Six neutrons in the 0j15/2 shell with pairing and a quadrupole force: bounds on the lowest I = 4 level

Six neutrons occupy one j = 15/2 orbit, a finite basis of 16 states. In MeV,
H = −2 n₀ − 0.86 n₂ − 0.56 n₄ − 0.17 n₆ + 0.22 n₈ + 0.48 n₁₀ + 0.43 n₁₂ − 0.14 n₁₄,
where n_J counts the pairs of angular momentum J = 0, 2, …, 14. The pair energies are those of a quadrupole–quadrupole attraction, rounded, with a further 1 MeV of attraction for J = 0. Bound E, the lowest of the 17 levels with total spin I = 4.

Bounds are rounded outwards (lower ones down, upper ones up), and the certificate's collected terms down. Gaps and percentages come from the printed numbers.

⟨H⟩ depends only on the mean n_J ≥ 0, so minimizing it under any conditions that every state obeys bounds E from below. There are 6·5/2 = 15 pairs, so E ≥ 15·(−2) = −30. Written as a sum over pairs, I² fixes X = 6 n₂ + 20 n₄ + 42 n₆ + 72 n₈ + 110 n₁₀ + 156 n₁₂ + 210 n₁₄ at I(I + 1) + 6·4·j(j + 1) = 20 + 1530 = 1550. These sum rules give −16.28, at n₀ = 160/21 and n₁₄ = 155/21.

The square of the rank-k multipole operator (k = 2, …, 15) can't be negative. Recoupled into pairs, it is G_k = 6 + 2 Σ R_k(J) n_J ≥ 0, with R_k(J) = −16{15/2 15/2 J; 15/2 15/2 k} (a 6j symbol). With v particles unpaired (the seniority), the quasi-spin Casimir gives n₀ = (6 − v)(12 − v)/32. The levels divide into 1 with v = 2, 5 with v = 4 and 11 with v = 6, so n₀ ≤ 5/4.

Of these 15 inequalities the minimum violates eight. Each step imposes the violated one that raises the bound most. Only the closest runners-up are named, and bounds come from the unrounded minima.
1. G₁₅ ≈ 6 − 2 n₀ − 1.3725 n₂ − 0.5635 n₄ − 0.1342 n₆ − 0.0175 n₈ − 0.0011 n₁₀ − 3×10⁻⁵ n₁₂ − 2×10⁻⁷ n₁₄ is −9.24 there. Imposing G₁₅ ≥ 0 gives E ≥ −7.09, at n₀ ≈ 2.577, n₆ ≈ 6.302 and n₁₄ ≈ 6.121. In its place, G₃ (which was −13) would give −7.59, G₅ (which was −16) would give −8.58 and n₀ ≤ 5/4 would give −9.15.
2. Imposing n₀ ≤ 5/4 gives E ≥ −6.95, at n₀ = 5/4, n₄ ≈ 5.906, n₆ ≈ 1.281 and n₁₄ ≈ 6.562. In its place, G₇ (which was −5.2) would give −7.02, G₁₃ (which was −3.9) would give −7.03 and G₄ (which was −0.16) would give −7.04.
3. G₃ = 6 − (881790 n₀ + 642694 n₂ + 194470 n₄ − 236642 n₆ − 400722 n₈ − 164970 n₁₀ + 294294 n₁₂ + 248430 n₁₄)/440895 is −2.1 there. Imposing G₃ ≥ 0 gives E ≥ −6.22, at n₀ = 5/4, n₄ ≈ 4.02, n₆ ≈ 3.41 and n₁₄ ≈ 6.32. In its place, G₆ (which was −0.66) would give −6.86.
4. G₄ = 6 + (529074 n₀ + 297882 n₂ − 57214 n₄ − 233478 n₆ − 82278 n₈ + 179010 n₁₀ + 85722 n₁₂ − 248430 n₁₄)/264537 is −1.31 there. Imposing G₄ ≥ 0 gives E ≥ −6.06, at n₀ = 5/4, n₂ ≈ 1.9124, n₄ ≈ 0.21963, n₆ ≈ 5.3908 and n₁₄ ≈ 6.2272.
5. G₇ ≈ 6 − 2 n₀ + 0.0706 n₂ + 0.7365 n₄ − 0.6279 n₆ + 0.0953 n₈ + 0.3192 n₁₀ − 0.4519 n₁₂ − 0.3395 n₁₄ is −1.70 there. Imposing G₇ ≥ 0 gives E ≥ −6.03, at n₀ = 5/4, n₂ ≈ 1.36, n₄ ≈ 1.54, n₆ ≈ 4.24, n₈ ≈ 0.417 and n₁₄ ≈ 6.21. In its place, G₅ (which was −0.093) would give −6.05.
Now all 15 hold, and G₁₅ is no longer tight. For a certificate, subtract the conditions with rounded multipliers, collect terms, and give all 15 pairs the lowest coefficient:
H ≥ H − 0.981 (5/4 − n₀) − 0.472 G₃ − 0.178 G₄ − 0.0189 G₇ − 0.0033 (X − 1550)
≥ −0.1247 − 0.3932 n₀ − 0.3936 n₂ − 0.3933 n₄ − 0.3930 n₆ − 0.3931 n₈ − 0.1861 n₁₀ + 0.1811 n₁₂ − 0.3935 n₁₄
≥ −0.1247 − 15·0.3936 ≥ −6.03.
Leaving out one group at a time, the linear program falls to −9.15 without the odd-rank G_k, to −6.66 without seniority and to −6.22 without the even-rank G_k.

Trial states in this sector bound E from above. The one of seniority 2, with n_J ≈ 1.25, 0.77, 1.45, 1.13, 1.81, 2.92, 3.19, 2.48, gives E ≤ −1.34. One of greatest G₂, with n_J ≈ 0.35, 1.73, 2.09, 2.19, 1.80, 0.76, 1.53, 4.54, gives E ≤ −2.94. The best I = 4 vector in 310 determinants (20 ms), with n_J ≈ 0.40, 1.76, 1.99, 2.19, 1.76, 0.83, 1.57, 4.50, gives E ≤ −2.96. The best vector's excess of 3.07 MeV over −6.03 comes from the certificate's terms (multiplier times value in the unrounded state), led by 0.5747·1.57 for n₁₂ (29%), 0.981·0.853 for (5/4 − n₀) (27%), 0.472·1.26 for G₃ (19%), 0.178·2.70 for G₄ (16%) and 0.2075·0.827 for n₁₀ (6%).

For O of the form a†a†a† (T1) or a†a†a (T2), the three-body terms of O†O + OO† ≥ 0 cancel, which leaves 40 matrix conditions on the n_J, of size ≤ 8. Step 5 violates 21, above all T2 at rank 9/2. That one implies −8 n₀ + 31 n₂ + 43 n₄ + 15 n₆ + 8 n₈ + 36 n₁₀ + 97 n₁₂ − 68 n₁₄ ≥ 0, where step 5 has −257, and this cut alone gives −5.01. With all 40, a minimum (uncertified) has n_J ≈ 1.25, 0.28, 3.11, 1.82, 1.72, 0.68, 1.43, 4.70.
conditions | E ≥ | gap | time
sum rules | −16.28 | 348% | <1 ms
linear program | −6.03 | 80% | 2 ms
+ T1 | −5.03 | 54% | 30 ms
+ T2 | −4.14 | 31% | 90 ms
Gaps to the upper bound are shares of the 3.83 MeV of binding below 0.87, the mean energy of all states. So −4.14 ≤ E ≤ −2.96 MeV, with the lower bound from the T2 row, whose own certificate isn't printed.

Adding ⟨H⟩ ≤ −2.96 and extremizing each n_J encloses its mean in the true lowest state.
J | linear program | + T1, T2
0 | 0.00 to 1.25 | 0.07 to 1.25
2 | 0.00 to 3.94 | 0.00 to 2.50
4 | 0.00 to 6.28 | 0.68 to 4.02
6 | 0.00 to 6.05 | 0.52 to 4.01
8 | 0.00 to 5.33 | 0.00 to 4.29
10 | 0.00 to 4.91 | 0.00 to 3.40
12 | 0.00 to 4.35 | 0.72 to 3.16
14 | 3.10 to 6.22 | 3.48 to 4.74